The mean square radius and mean inverse square radius of a valence electron in Hellmann's pseudopotential, for l = 0

One particle moves in the 3D continuum with H = −½∇² + V, where V = −1/r + exp(−2r)/(2r). Its lowest state with angular momentum l = 0 is ψ, with energy E₀. Enclose the mean square radius ⟨r²⟩ and the mean inverse square radius ⟨1/r²⟩, using trial functions that are exp(−κr) times a polynomial of n terms. Bounds are rounded outwards. Widths are taken from the printed bounds; other table entries, intermediate steps and diagnostics use unrounded values.

The bound τ is rounded up, except where it multiplies another number. The table's energies E and the margin after “within” are rounded up too.

The core term is positive, so V ≥ −1/r, and the second l = 0 level is at least that Coulomb problem's, β = −1/8.

Take the radial trial function φ = (1 + r/2)g, with g = exp(−r). Averages over the density g²r² are [rᵏ exp(−μr)] = 4(k + 2)!/(2 + μ)^(k + 3). Hφ = hg, with h = −1/(2r) − r/4 + (1/(2r) + 1/4) exp(−2r). The squared norm is 1 + 3/2 + 3/4 = 13/4, while [(1 + r/2)h] = −1/2 − 1/4 − 3/8 − 3/8 + 1/8 + 1/16 + 3/256 = −333/256 ≈ −1.30078 and [h²] = 3655/6912 ≈ 0.528791. So E ≈ −0.40024, which before rounding leaves the variance σ² ≈ 0.0025124. By Temple and Eckart, φ's angle to ψ has tan θ ≤ τ = σ/(β − E) = 0.050124/0.27524 ≈ 0.183.

A small angle alone does not bound an unbounded A. But expanding ⟨ψ|A|φ⟩ about either state shows that their means differ by at most τ(Δ + Δ_ψ), where Δ and Δ_ψ are the standard deviations of A in φ and ψ. For A = r², φ has ⟨A⟩ = 129/26 ≈ 4.962 and ⟨A²⟩ = 720/13, so Δ = 5.547. The gap limits ψ's spread: Aψ's excited part has the energy ½⟨A′²⟩, so Δ_ψ² ≤ ⟨A′²⟩/(2(β − E)) = 7.266⟨r²⟩. The unknown X = ⟨r²⟩ then obeys X ≤ 5.972 + 0.4909√X, so X ≤ 7.298. From below, A ≥ 0 is enough (Weinhold): ⟨A⟩ ≥ ⟨ψ|A|φ⟩²/4.962 ≥ (4.962 − 0.1821×5.547)²/(4.962(1 + τ²)) ≈ 3.045.

For A = 1/r², whose variance diverges, Hardy's inequality for l = 0 gives A ≤ 8T. For l = 0, the kinetic energy T obeys T/2 − 1/r ≥ −1, so T ≤ 2(H + 1). The error δ = φ − ψ cos θ has ‖δ‖² ≤ τ²/(1 + τ²) = 0.0321 and, by Temple, ⟨δ|H − E₀|δ⟩ = E − E₀ ≤ σ²/(β − E) = 0.00913. So ⟨δ|T|δ⟩ ≤ 2(0.00913 + 0.0321×0.5998) ≈ 0.0568. In φ, ⟨A⟩ = 1, and since √⟨A⟩ is a norm, cos θ √⟨A⟩ in ψ is within 0.674 of 1.000. That gives [0.10, 2.90].

Each row takes the round κ with the least τ, in a range set by a numerical estimate of ⟨r⟩, with round coefficients up to n = 2 and Ritz vectors beyond, all evaluated in exact rationals. The times leave out the search:
n | κ | ms | E | σ | τ | ⟨r²⟩ in φ | in ψ | ⟨1/r²⟩ in φ | in ψ
1 | 2/3 | 0.5 | −0.391111 | 0.0853 | 0.321 | 6.750 | [2.2, 12.6] | 0.8889 | [0.00, 4.88]
2 | 1 | 0.8 | −0.400240 | 0.0501 | 0.183 | 4.962 | [3.04, 7.30] | 1.000 | [0.10, 2.90]
3 | 1 | 2 | −0.402705 | 0.0454 | 0.164 | 4.306 | [2.78, 6.20] | 1.195 | [0.23, 2.97]
4 | 6/5 | 3 | −0.402828 | 0.00105 | 0.00379 | 4.353 | [4.315, 4.394] | 1.187 | [1.156, 1.218]
6 | 6/5 | 6 | −0.402830 | 0.000452 | 0.00163 | 4.359 | [4.342, 4.377] | 1.187 | [1.173, 1.201]
8 | 1 | 9 | −0.402830 | 0.000273 | 0.000983 | 4.359 | [4.348, 4.370] | 1.187 | [1.178, 1.195]
12 | 3/2 | 19 | −0.402830 | 1.31×10⁻⁵ | 4.73×10⁻⁵ | 4.35874 | [4.35826, 4.35925] | 1.18680 | [1.18641, 1.18719]

The last intervals are 0.023% and 0.066% of their middles wide. Finite differences (uncertified) give ⟨r²⟩ = 4.359 and ⟨1/r²⟩ = 1.187, and the rest of the spectrum from −0.113, so β keeps 96% of the gap. The worked φ's true tan θ is 0.067, against 0.19. For ⟨r²⟩, the true Δ_ψ is 5.08, against the last row's bound of 5.61.